Solvable potentials from below for a well with exponential walls

(a) A particle on the line has H = −d²/dx² + V with V = (1/2)e^(−2x) + 2e^x (ħ²/2m = 1). E₀ < E₁ < … are its levels. Bound the first levels from below, each by its own solvable potential, and enclose the spacing E₁ − E₀.
(b) As in (a), with V = e^(−2x) + 2e^x.
(c) As in (a), with V = 4e^(−2x) + 2e^x.

Bounds are rounded outwards (lower ones down, upper ones up). Percentages and bounds on E₁ − E₀ come from the rounded numbers as printed.

(a) Put y = e^(−x) > 0, so that y′ = −y and V = y²/2 + 2/y.

By the min–max principle, V ≥ V₀ + C everywhere puts each level at least C above the matching level of V₀. The best V₀ can differ for each n.

Level n = 0. The Morse potential V₀ = 4y²/9 − 14y/9 has levels eₙ = −(2/3 − n)² for n < 2/3, and a continuum from 0. Since
  y(V − V₀ − 7/2) = y³/18 + 14y²/9 − 7y/2 + 2 = (49/32)(y − 8/7)² + y³/18 + 7y²/288 ≥ 0
min–max gives E₀ ≥ −4/9 + 7/2 = 55/18.

Level n = 1. The Morse potential V₀ = 4y²/9 − 26y/9 has levels eₙ = −(5/3 − n)² for n < 5/3, and a continuum from 0. Since
  y(V − V₀ − 24/5) = y³/18 + 26y²/9 − 24y/5 + 2 = (72/25)(y − 5/6)² + y³/18 + 2y²/225 ≥ 0
min–max gives E₁ ≥ −4/9 + 24/5 = 196/45.

Level n = 2. The Morse potential V₀ = y²/4 − 3y has levels eₙ = −(5/2 − n)² for n < 5/2, and a continuum from 0. Since
  y(V − V₀ − 5) = y³/4 + 3y² − 5y + 2 = (y − 2/3)²(y/4 + 11/6) + (3/2)(y − 8/9)² ≥ 0
min–max gives E₂ ≥ −1/4 + 5 = 19/4.

Upper bounds. The eigenvalues of H on any two-dimensional subspace, its Ritz values, lie above E₀ and E₁ in turn. Take φ = y² e^(−2y) and the orthogonal χ = (y − 1)φ. Matrix elements are taken as (g, Hh) = ∫(g′h′ + Vgh). Averaging over the normalized φ², ⟨yⁿ⁺¹⟩/⟨yⁿ⟩ = (n + 4)/4, so ⟨1/y⟩ = 4/3, ⟨y⟩ = 1, ⟨y²⟩ = 5/4, ⟨y³⟩ = 15/8 and ⟨y⁴⟩ = 105/32. Then
  (φ, Hφ) = ⟨9y²/2 − 8y + 4 + 2/y⟩ = 45/8 − 8 + 4 + 8/3 = 103/24
  (φ, Hχ) = ⟨9y³/2 − 29y²/2 + 14y − 2 − 2/y⟩ = 135/16 − 145/8 + 14 − 2 − 8/3 = −17/48
  (χ, Hχ) = ⟨9y⁴/2 − 21y³ + 67y²/2 − 18y + 2/y⟩ = 945/64 − 315/8 + 335/8 − 18 + 8/3 = 371/192
  ‖χ‖² = ⟨y² − 2y + 1⟩ = 5/4 − 2 + 1 = 1/4
The Ritz values solve (E − 103/24)(E − 371/48) = 289/576, so E₀ ≤ 577/96 − √((55/32)² + 289/576) < 4.2 and E₁ ≤ 577/96 + √((55/32)² + 289/576) < 7.9.

So 3.0 ≤ E₀ ≤ 4.2 and 4.3 ≤ E₁ ≤ 7.9, which gives 0.1 ≤ E₁ − E₀ ≤ 4.9. Numerically (not certified) the levels are 4.03, 7.45 and 11.21, so the lower bounds 3.0, 4.3 and 4.7 miss by 30%, 92% and 190% of the first spacing.

(b) Put y = e^(−x) > 0, so that y′ = −y and V = y² + 2/y.

Level n = 0. The Morse potential V₀ = y² − 3y has levels eₙ = −(1 − n)² for n < 1, and a continuum from 0. Since
  y(V − V₀ − 39/8) = 3y² − 39y/8 + 2 = 3(y − 13/16)² + 5/256 ≥ 0
min–max gives E₀ ≥ −1 + 39/8 = 31/8.

Level n = 1. The Morse potential V₀ = y² − 5y has levels eₙ = −(2 − n)² for n < 2, and a continuum from 0. Since
  y(V − V₀ − 25/4) = 5y² − 25y/4 + 2 = 5(y − 5/8)² + 3/64 ≥ 0
min–max gives E₁ ≥ −1 + 25/4 = 21/4.

Level n = 2. The Morse potential V₀ = y² − 7y has levels eₙ = −(3 − n)² for n < 3, and a continuum from 0. Since
  y(V − V₀ − 22/3) = 7y² − 22y/3 + 2 = 7(y − 11/21)² + 5/63 ≥ 0
min–max gives E₂ ≥ −1 + 22/3 = 19/3.

Upper bounds. Take φ = y² e^(−5y/2) and the orthogonal χ = (y − 4/5)φ. Averaging over the normalized φ², ⟨yⁿ⁺¹⟩/⟨yⁿ⟩ = (n + 4)/5, so ⟨1/y⟩ = 5/3, ⟨y⟩ = 4/5, ⟨y²⟩ = 4/5, ⟨y³⟩ = 24/25 and ⟨y⁴⟩ = 168/125. Then
  (φ, Hφ) = ⟨29y²/4 − 10y + 4 + 2/y⟩ = 29/5 − 8 + 4 + 10/3 = 77/15
  (φ, Hχ) = ⟨29y³/4 − 183y²/10 + 14y − 6/5 − 8/(5y)⟩ = 174/25 − 366/25 + 56/5 − 6/5 − 8/3 = −26/75
  (χ, Hχ) = ⟨29y⁴/4 − 133y³/5 + 841y²/25 − 14y − 16/25 + 32/(25y)⟩ = 1218/125 − 3192/125 + 3364/125 − 56/5 − 16/25 + 32/15 = 106/75
  ‖χ‖² = ⟨y² − 8y/5 + 16/25⟩ = 4/5 − 32/25 + 16/25 = 4/25
The Ritz values solve (E − 77/15)(E − 53/6) = 169/225, so E₀ ≤ 419/60 − √((37/20)² + 169/225) = 419/60 − √601/12 < 5.0 and E₁ ≤ 419/60 + √((37/20)² + 169/225) = 419/60 + √601/12 < 9.1.

So 3.8 ≤ E₀ ≤ 5.0 and 5.2 ≤ E₁ ≤ 9.1, which gives 0.2 ≤ E₁ − E₀ ≤ 5.3. Numerically (not certified) the levels are 4.84, 8.64 and 12.78, so the lower bounds 3.8, 5.2 and 6.3 miss by 27%, 91% and 171% of the first spacing.

(c) Put y = e^(−x) > 0, so that y′ = −y and V = 4y² + 2/y.

Level n = 0. The Morse potential V₀ = 4y² − 6y has levels eₙ = −(1 − n)² for n < 1, and a continuum from 0. Since
  y(V − V₀ − 48/7) = 6y² − 48y/7 + 2 = 6(y − 4/7)² + 2/49 ≥ 0
min–max gives E₀ ≥ −1 + 48/7 = 41/7.

Level n = 1. The Morse potential V₀ = 4y² − 10y has levels eₙ = −(2 − n)² for n < 2, and a continuum from 0. Since
  y(V − V₀ − 80/9) = 10y² − 80y/9 + 2 = 10(y − 4/9)² + 2/81 ≥ 0
min–max gives E₁ ≥ −1 + 80/9 = 71/9.

Level n = 2. The Morse potential V₀ = 4y² − 14y has levels eₙ = −(3 − n)² for n < 3, and a continuum from 0. Since
  y(V − V₀ − 21/2) = 14y² − 21y/2 + 2 = 14(y − 3/8)² + 1/32 ≥ 0
min–max gives E₂ ≥ −1 + 21/2 = 19/2.

Upper bounds. Take φ = y^(5/2) e^(−9y/2) and the orthogonal χ = (y − 5/9)φ. Averaging over the normalized φ², ⟨yⁿ⁺¹⟩/⟨yⁿ⟩ = (n + 5)/9, so ⟨1/y⟩ = 9/4, ⟨y⟩ = 5/9, ⟨y²⟩ = 10/27, ⟨y³⟩ = 70/243 and ⟨y⁴⟩ = 560/2187. Then
  (φ, Hφ) = ⟨97y²/4 − 45y/2 + 25/4 + 2/y⟩ = 485/54 − 25/2 + 25/4 + 9/2 = 781/108
  (φ, Hχ) = ⟨97y³/4 − 1457y²/36 + 85y/4 − 53/36 − 10/(9y)⟩ = 3395/486 − 7285/486 + 425/36 − 53/36 − 5/2 = −83/486
  (χ, Hχ) = ⟨97y⁴/4 − 526y³/9 + 8057y²/162 − 44y/3 − 95/324 + 50/(81y)⟩ = 13580/2187 − 36820/2187 + 40285/2187 − 220/27 − 95/324 + 25/18 = 6485/8748
  ‖χ‖² = ⟨y² − 10y/9 + 25/81⟩ = 10/27 − 50/81 + 25/81 = 5/81
The Ritz values solve (E − 781/108)(E − 1297/108) = 6889/14580, so E₀ ≤ 1039/108 − √((43/18)² + 6889/14580) < 7.2 and E₁ ≤ 1039/108 + √((43/18)² + 6889/14580) < 12.2.

So 5.8 ≤ E₀ ≤ 7.2 and 7.8 ≤ E₁ ≤ 12.2, which gives 0.6 ≤ E₁ − E₀ ≤ 6.4. Numerically (not certified) the levels are 7.05, 11.75 and 16.80, so the lower bounds 5.8, 7.8 and 9.5 miss by 27%, 84% and 155% of the first spacing.